The cost of spin 31/2 in Pt⁴³⁺

In atomic units and in the continuum, 35 electrons around a fixed charge 78 have H = Σ (pᵢ²/2 − 78/rᵢ) + Σ 1/rᵢⱼ, with 595 pairs. E is the lowest energy, and E′ the lowest with 33 spins up and 2 down (total spin at least 31/2). Bound Δ = E′ − E.

Final and intermediate bounds are rounded outwards (lower ones down, upper ones up), with their coefficients rounded in the safe direction. Percentages come from the printed numbers.

1. Bare shells. Each spin has n² places at −3042/n². Freely filled, the shells hold 2, 8, 18, 7. At spin 31/2 they hold 1, 4, 9, 16, 3 up and 1, 1 down. Without repulsion,
E ≥ −3042·(2 + 8/4 + 18/9 + 7/16) = −156663/8 ≥ −19583,
E′ ≥ −3042·(2 + 5/4 + 9/9 + 16/16 + 3/25) ≥ −16336.

2. Screened shells. Let v = δ/(e^(δr) − 1). Lowering the centrifugal 1/r² to v² + δv makes −78v solvable (Eckart), with levels −(78/n − nδ/2)²/2 for all ℓ < n. Once n²δ ≥ 156 a level counts as 0, which is higher. The two fillings give at least
S = −(78 − δ/2)² − 4(39 − δ)² − 9(26 − 3δ/2)² = −18252 + 1092δ − 49δ²/2, if δ ≥ 39/4, which unbinds n = 4 and leaves 7 of the 35 at zero energy;
S′ = −(78 − δ/2)² − (5/2)(39 − δ)² − (9/2)(26 − 3δ/2)² − 8(39/2 − 2δ)² = −31941/2 + 1248δ − 359δ²/8, if δ ≥ 6.24, which unbinds n = 5 and leaves 3 of the 35 at zero energy.
A cloud with potential Q(1/r − v) turns p²/2 − 78/r into Q/78 of the screened operator plus 1 − Q/78 of the bare one, and each is filled separately.

3. Onsager's inequality. The kernel (1 − e^(−μr))/r < 1/r is positive definite, and completing its square about a potential u(r)/r with u(0) = 0 gives Σ 1/rᵢⱼ ≥ Σ u(rᵢ)/rᵢ − ½∫(u′² + u″²/μ²)dr − 35μ/2. For u = Q(1 − rv) the integral term is Q²(δ + δ³/(5μ²))(15 − π²)/36, and (15 − π²)/36 < 1/7. Here and below, the rows show each energy's best Q from a scan of integers, and one other.
Q = 35, μ = 1.6δ: E ≥ (35/78)S − (43/78)·19583 − (1225/7 + 1225/(35·1.6²) + 35·1.6/2)δ ≥ −18986 + 273.3δ − 11.00δ², at least −17291 for δ = 12.
Q = 38, μ = 1.7δ: E ≥ (19/39)S − (20/39)·19583 − (1444/7 + 1444/(35·1.7²) + 35·1.7/2)δ ≥ −18935 + 281.6δ − 11.94δ², at least −17276 for δ = 12.
Q = 35, μ = 1.6δ: E′ ≥ (35/78)S′ − (43/78)·16336 − (1225/7 + 1225/(35·1.6²) + 35·1.6/2)δ ≥ −16172 + 343.3δ − 20.14δ², at least −14710 for δ = 8.5.
Q = 39, μ = 1.7δ: E′ ≥ (1/2)S′ − (1/2)·16336 − (1521/7 + 1521/(35·1.7²) + 35·1.7/2)δ ≥ −16154 + 361.9δ − 22.44δ², at least −14695 for δ = 8.1.

4. Trial states. For this bound, take the fillings 1s² 2p⁶ 2s² 3d¹⁰ 3s² 3p⁶ 4f⁷ and 1s² 2p⁴ 2s¹ 3d⁵ 3s¹ 3p³ 4f⁷ 4s¹ 4p³ 4d⁵ 5g³, which needn't be the atom's own. Average over determinants and drop exchange. By Newton's theorem each pair repels by at most ⟨1/r⟩ of its later member, so each subshell sees a point charge Z* and can be hydrogenic. Within a nodeless one there is a further factor 1 − C(4n, 2n)/16ⁿ, at most 5/8 for 1s, 0.73 for 2p, 0.78 for 3d, 0.81 for 4f and 0.83 for 5g. Some combination of hydrogenic 3d and 4d is orthogonal to the 3d already chosen, and serves as 4d with energy at most −Z*²/32; likewise for 2s, 3s, 3p, 4s and 4p.
1s²: Z* = 78 − 5/16 = 77.6875, energy −2·77.6875²/2 ≤ −6035
2p⁶: Z* = 78 − 2 − 2.5·0.73 = 74.175, energy −6·74.175²/8 ≤ −4126
2s²: Z* = 78 − 8 − 0.5 = 69.5, energy −2·69.5²/8 ≤ −1207
3d¹⁰: Z* = 78 − 10 − 4.5·0.78 = 64.49, energy −10·64.49²/18 ≤ −2310
3s²: Z* = 78 − 20 − 0.5 = 57.5, energy −2·57.5²/18 ≤ −367
3p⁶: Z* = 78 − 22 − 2.5 = 53.5, energy −6·53.5²/18 ≤ −954
4f⁷: Z* = 78 − 28 − 3·0.81 = 47.57, energy −7·47.57²/32 ≤ −495
The sum gives E ≤ −15494.
1s²: Z* = 78 − 5/16 = 77.6875, energy −2·77.6875²/2 ≤ −6035
2p⁴ (3↑, 1↓): Z* = 78 − 2 − 1.5·0.73 = 74.905, energy −4·74.905²/8 ≤ −2805
2s¹ (1↑, 0↓): Z* = 78 − 6 = 72, energy −72²/8 = −648
3d⁵ (5↑, 0↓): Z* = 78 − 7 − 2·0.78 = 69.44, energy −5·69.44²/18 ≤ −1339
3s¹ (1↑, 0↓): Z* = 78 − 12 = 66, energy −66²/18 = −242
3p³ (3↑, 0↓): Z* = 78 − 13 − 1 = 64, energy −3·64²/18 ≤ −682
4f⁷ (7↑, 0↓): Z* = 78 − 16 − 3·0.81 = 59.57, energy −7·59.57²/32 ≤ −776
4s¹ (1↑, 0↓): Z* = 78 − 23 = 55, energy −55²/32 ≤ −94
4p³ (3↑, 0↓): Z* = 78 − 24 − 1 = 53, energy −3·53²/32 ≤ −263
4d⁵ (5↑, 0↓): Z* = 78 − 27 − 2 = 49, energy −5·49²/32 ≤ −375
5g³ (3↑, 0↓): Z* = 78 − 32 − 0.83 = 45.17, energy −3·45.17²/50 ≤ −122
The sum gives E′ ≤ −13381.

Result: Δ ≥ 15494 − 14695 = 799 and Δ ≤ 17276 − 13381 = 3895. So the ground state of Pt⁴³⁺ has spin at most 29/2. The bare shells alone give Δ ≥ −842, so the proof needs the screening. The interval from 799 to 3895 is 95.3% as wide as the bare value of Δ, which step 1 puts at 19583 − 16336 = 3247. A numerical mean field gives −16116 and −13825, so Δ ≈ 2291 (uncertified).

Second case. The cost of spin 31/2 in Nh⁷⁸⁺. 35 electrons around a fixed charge 113 have H = Σ (pᵢ²/2 − 113/rᵢ) + Σ 1/rᵢⱼ, with 595 pairs.

1. Bare shells. Each spin has n² places at −12769/(2n²). Freely filled, the shells hold 2, 8, 18, 7. At spin 31/2 they hold 1, 4, 9, 16, 3 up and 1, 1 down. Without repulsion,
E ≥ −(12769/2)·(2 + 8/4 + 18/9 + 7/16) ≥ −41110,
E′ ≥ −(12769/2)·(2 + 5/4 + 9/9 + 16/16 + 3/25) ≥ −34290.

2. Screened shells. The two fillings give at least
S = −(113 − δ/2)² − 4(113/2 − δ)² − 9(113/3 − 3δ/2)² = −38307 + 1582δ − 49δ²/2, if δ ≥ 113/8, which unbinds n = 4 and leaves 7 of the 35 at zero energy;
S′ = −(113 − δ/2)² − (5/2)(113/2 − δ)² − (9/2)(113/3 − 3δ/2)² − 8(113/4 − 2δ)² = −268149/8 + 1808δ − 359δ²/8, if δ ≥ 9.04, which unbinds n = 5 and leaves 3 of the 35 at zero energy.

3. Onsager's inequality. The kernel (1 − e^(−μr))/r < 1/r is positive definite, and completing its square about a potential u(r)/r with u(0) = 0 gives Σ 1/rᵢⱼ ≥ Σ u(rᵢ)/rᵢ − ½∫(u′² + u″²/μ²)dr − 35μ/2.
Q = 35, μ = 1.6δ: E ≥ (35/113)S − (78/113)·41110 − (1225/7 + 1225/(35·1.6²) + 35·1.6/2)δ ≥ −40250 + 273.3δ − 7.589δ², at least −37790 for δ = 18.
Q = 38, μ = 1.7δ: E ≥ (38/113)S − (75/113)·41110 − (1444/7 + 1444/(35·1.7²) + 35·1.7/2)δ ≥ −40170 + 281.6δ − 8.239δ², at least −37770 for δ = 17.
Q = 35, μ = 1.6δ: E′ ≥ (35/113)S′ − (78/113)·34290 − (1225/7 + 1225/(35·1.6²) + 35·1.6/2)δ ≥ −34060 + 343.3δ − 13.90δ², at least −31950 for δ = 12.
Q = 39, μ = 1.7δ: E′ ≥ (39/113)S′ − (74/113)·34290 − (1521/7 + 1521/(35·1.7²) + 35·1.7/2)δ ≥ −34030 + 361.9δ − 15.49δ², at least −31920 for δ = 12.

4. Trial states.
1s²: Z* = 113 − 5/16 = 112.6875, energy −2·112.6875²/2 ≤ −12698
2p⁶: Z* = 113 − 2 − 2.5·0.73 = 109.175, energy −6·109.175²/8 ≤ −8939
2s²: Z* = 113 − 8 − 0.5 = 104.5, energy −2·104.5²/8 ≤ −2730
3d¹⁰: Z* = 113 − 10 − 4.5·0.78 = 99.49, energy −10·99.49²/18 ≤ −5499
3s²: Z* = 113 − 20 − 0.5 = 92.5, energy −2·92.5²/18 ≤ −950
3p⁶: Z* = 113 − 22 − 2.5 = 88.5, energy −6·88.5²/18 ≤ −2610
4f⁷: Z* = 113 − 28 − 3·0.81 = 82.57, energy −7·82.57²/32 ≤ −1491
The sum is −34917, and rounding up, E ≤ −34910.
1s²: Z* = 113 − 5/16 = 112.6875, energy −2·112.6875²/2 ≤ −12698
2p⁴ (3↑, 1↓): Z* = 113 − 2 − 1.5·0.73 = 109.905, energy −4·109.905²/8 ≤ −6039
2s¹ (1↑, 0↓): Z* = 113 − 6 = 107, energy −107²/8 ≤ −1431
3d⁵ (5↑, 0↓): Z* = 113 − 7 − 2·0.78 = 104.44, energy −5·104.44²/18 ≤ −3029
3s¹ (1↑, 0↓): Z* = 113 − 12 = 101, energy −101²/18 ≤ −566
3p³ (3↑, 0↓): Z* = 113 − 13 − 1 = 99, energy −3·99²/18 ≤ −1633
4f⁷ (7↑, 0↓): Z* = 113 − 16 − 3·0.81 = 94.57, energy −7·94.57²/32 ≤ −1956
4s¹ (1↑, 0↓): Z* = 113 − 23 = 90, energy −90²/32 ≤ −253
4p³ (3↑, 0↓): Z* = 113 − 24 − 1 = 88, energy −3·88²/32 = −726
4d⁵ (5↑, 0↓): Z* = 113 − 27 − 2 = 84, energy −5·84²/32 ≤ −1102
5g³ (3↑, 0↓): Z* = 113 − 32 − 0.83 = 80.17, energy −3·80.17²/50 ≤ −385
The sum is −29818, and rounding up, E′ ≤ −29810.

Result: Δ ≥ 34910 − 31920 = 2990 and Δ ≤ 37770 − 29810 = 7960. So the ground state of Nh⁷⁸⁺ has spin at most 29/2. The bare shells already prove this, with Δ ≥ 620. The interval from 2990 to 7960 is 72.9% as wide as the bare value of Δ, which step 1 puts at 41110 − 34290 = 6820. A numerical mean field gives −35935 and −30541, so Δ ≈ 5394 (uncertified).